Frustration among twelve commuting Pauli strings on five qubits

Each site has a spin ½ with Pauli matrices X, Y, Z, and a string is a product of these. Using the relations among its commuting terms, find the lowest eigenvalue E₀ of
  (a) H = −3X₁Z₂ − Z₄X₅ + 2Y₁Y₂X₃ − Z₁X₂X₃ − X₁Z₃Z₄ − 2X₁Z₃X₅ + 2Z₂Z₃X₅ − 3X₃X₄Y₅ − 2Z₁Y₂Y₃Z₄ + 2Y₁X₂Y₃X₅ − X₁Z₂Z₄X₅ + 3Z₁X₂Y₄Z₅
  (b) H = −2Z₁X₂ − 2Z₄Z₅ − 2Y₁Y₂X₃ − 2Z₁Z₃Z₄ − 2Z₁Z₃Z₅ + X₂Z₃Z₄ + X₂Z₃Z₅ + X₃Y₄X₅ − X₃X₄Y₅ − 2Y₁Z₂Y₃Z₄ − X₁Z₂Y₄X₅ + Z₁Y₃X₄X₅
  (c) H = −Y₁Z₂ − X₄Z₅ − X₁Y₂Z₃ − 2Z₁X₂Z₃ − 3Y₁Y₃Z₅ − Z₂Y₃X₄ − 2Z₂Y₃Z₅ + Z₃Y₄Y₅ − 3Z₃Z₄X₅ − Z₁Y₂X₃X₄ + 2Y₁Z₂X₄Z₅ − 2Z₂X₃Y₄X₅

(a) Give each string the sign that H favours: g₁ = X₁Z₂, g₂ = Z₄X₅, g₃ = −Y₁Y₂X₃, g₄ = Z₁X₂X₃, g₅ = X₁Z₃Z₄, g₆ = X₁Z₃X₅, g₇ = −Z₂Z₃X₅, g₈ = X₃X₄Y₅, g₉ = Z₁Y₂Y₃Z₄, g₁₀ = −Y₁X₂Y₃X₅, g₁₁ = X₁Z₂Z₄X₅, g₁₂ = −Z₁X₂Y₄Z₅. With the projectors uₖ = (1 − gₖ)/2,
  H = −23 + 6u₁ + 2u₂ + 4u₃ + 2u₄ + 2u₅ + 4u₆ + 4u₇ + 6u₈ + 4u₉ + 4u₁₀ + 2u₁₁ + 6u₁₂.

Where a product is −1, at least one factor is −1. Among the frustrated products are
  g₁g₃g₄ = (−Z₁X₂X₃)(Z₁X₂X₃) = −1, so u₁ + u₃ + u₄ ≥ 1
  g₁g₆g₇ = (Z₂Z₃X₅)(−Z₂Z₃X₅) = −1, so u₁ + u₆ + u₇ ≥ 1
  g₃g₈g₁₁g₁₂ = (−Y₁Y₂X₄Y₅)(X₁Z₂Z₄X₅)(−Z₁X₂Y₄Z₅) = (Z₁X₂Y₄Z₅)(−Z₁X₂Y₄Z₅) = −1, so u₃ + u₈ + u₁₁ + u₁₂ ≥ 1
  g₅g₈g₁₀g₁₂ = (−X₁Y₃Y₄Y₅)(−Y₁X₂Y₃X₅)(−Z₁X₂Y₄Z₅) = (Z₁X₂Y₄Z₅)(−Z₁X₂Y₄Z₅) = −1, so u₅ + u₈ + u₁₀ + u₁₂ ≥ 1
With weights 2, 4, 2 and 2 they add up to 6u₁ + 4u₃ + 2u₄ + 2u₅ + 4u₆ + 4u₇ + 4u₈ + 2u₁₀ + 2u₁₁ + 4u₁₂ ≥ 10. No coefficient exceeds H's, so E₀ ≥ −23 + 10 = −13.

The strings g₁, g₂, g₃, g₅ and g₈ are independent, so some state has g₁ = g₂ = g₈ = 1, g₃ = g₅ = −1. In it
  g₄ = −g₁g₃ = 1
  g₆ = g₂g₅ = −1
  g₇ = −g₁g₂g₅ = 1
  g₉ = g₃g₅ = 1
  g₁₀ = g₁g₂g₃g₅ = 1
  g₁₁ = g₁g₂ = 1
  g₁₂ = −g₁g₂g₃g₈ = 1
It pays for g₃, g₅ and g₆, and has energy −23 + 4 + 2 + 4 = −13. The bounds meet, so E₀ = −13.

(b) Let g₁ = Z₁X₂, g₂ = Z₄Z₅, g₃ = Y₁Y₂X₃, g₄ = Z₁Z₃Z₄, g₅ = Z₁Z₃Z₅, g₆ = −X₂Z₃Z₄, g₇ = −X₂Z₃Z₅, g₈ = −X₃Y₄X₅, g₉ = X₃X₄Y₅, g₁₀ = Y₁Z₂Y₃Z₄, g₁₁ = X₁Z₂Y₄X₅, g₁₂ = −Z₁Y₃X₄X₅. Then
  H = −18 + 4u₁ + 4u₂ + 4u₃ + 4u₄ + 4u₅ + 2u₆ + 2u₇ + 2u₈ + 2u₉ + 4u₁₀ + 2u₁₁ + 2u₁₂.

Among the frustrated products are
  g₁g₄g₆ = (X₂Z₃Z₄)(−X₂Z₃Z₄) = −1, so u₁ + u₄ + u₆ ≥ 1
  g₁g₅g₇ = (X₂Z₃Z₅)(−X₂Z₃Z₅) = −1, so u₁ + u₅ + u₇ ≥ 1
  g₂g₈g₉ = (−X₃X₄Y₅)(X₃X₄Y₅) = −1, so u₂ + u₈ + u₉ ≥ 1
With weights 2, 2 and 2 they add up to 4u₁ + 2u₂ + 2u₄ + 2u₅ + 2u₆ + 2u₇ + 2u₈ + 2u₉ ≥ 6, so E₀ ≥ −18 + 6 = −12.

The strings g₁, g₂, g₃, g₄ and g₈ are independent, so some state has g₁ = −1, g₂ = g₃ = g₄ = g₈ = 1. In it
  g₅ = g₂g₄ = 1
  g₆ = −g₁g₄ = 1
  g₇ = −g₁g₂g₄ = 1
  g₉ = −g₂g₈ = −1
  g₁₀ = −g₁g₃g₄ = 1
  g₁₁ = −g₁g₃g₈ = 1
  g₁₂ = g₄g₈ = 1
It pays for g₁ and g₉, and has energy −18 + 4 + 2 = −12. The bounds meet, so E₀ = −12.

(c) Let g₁ = Y₁Z₂, g₂ = X₄Z₅, g₃ = X₁Y₂Z₃, g₄ = Z₁X₂Z₃, g₅ = Y₁Y₃Z₅, g₆ = Z₂Y₃X₄, g₇ = Z₂Y₃Z₅, g₈ = −Z₃Y₄Y₅, g₉ = Z₃Z₄X₅, g₁₀ = Z₁Y₂X₃X₄, g₁₁ = −Y₁Z₂X₄Z₅, g₁₂ = Z₂X₃Y₄X₅. Then
  H = −20 + 2u₁ + 2u₂ + 2u₃ + 4u₄ + 6u₅ + 2u₆ + 4u₇ + 2u₈ + 6u₉ + 2u₁₀ + 4u₁₁ + 4u₁₂.

Among the frustrated products are
  g₁g₂g₁₁ = (Y₁Z₂X₄Z₅)(−Y₁Z₂X₄Z₅) = −1, so u₁ + u₂ + u₁₁ ≥ 1
  g₅g₆g₁₁ = (Y₁Z₂X₄Z₅)(−Y₁Z₂X₄Z₅) = −1, so u₅ + u₆ + u₁₁ ≥ 1
  g₇g₈g₁₂ = (−Z₂X₃Y₄X₅)(Z₂X₃Y₄X₅) = −1, so u₇ + u₈ + u₁₂ ≥ 1
  g₃g₄g₅g₇ = (−Y₁Z₂)(Y₁Y₃Z₅)(Z₂Y₃Z₅) = (−Z₂Y₃Z₅)(Z₂Y₃Z₅) = −1, so u₃ + u₄ + u₅ + u₇ ≥ 1
  g₄g₉g₁₀g₁₂ = (Z₁X₂Z₄X₅)(Z₁Y₂X₃X₄)(Z₂X₃Y₄X₅) = (−Z₂X₃Y₄X₅)(Z₂X₃Y₄X₅) = −1, so u₄ + u₉ + u₁₀ + u₁₂ ≥ 1
With weights 2, 2, 2, 2 and 2 they add up to 2u₁ + 2u₂ + 2u₃ + 4u₄ + 4u₅ + 2u₆ + 4u₇ + 2u₈ + 2u₉ + 2u₁₀ + 4u₁₁ + 4u₁₂ ≥ 10, so E₀ ≥ −20 + 10 = −10.

The strings g₁, g₂, g₃, g₅ and g₈ are independent, so some state has g₁ = g₂ = g₃ = g₅ = 1, g₈ = −1. In it
  g₄ = −g₁g₃ = −1
  g₆ = g₁g₂g₅ = 1
  g₇ = g₁g₅ = 1
  g₉ = −g₂g₈ = 1
  g₁₀ = g₂g₃g₅ = 1
  g₁₁ = −g₁g₂ = −1
  g₁₂ = −g₁g₅g₈ = 1
It pays for g₄, g₈ and g₁₁, and has energy −20 + 4 + 2 + 4 = −10. The bounds meet, so E₀ = −10.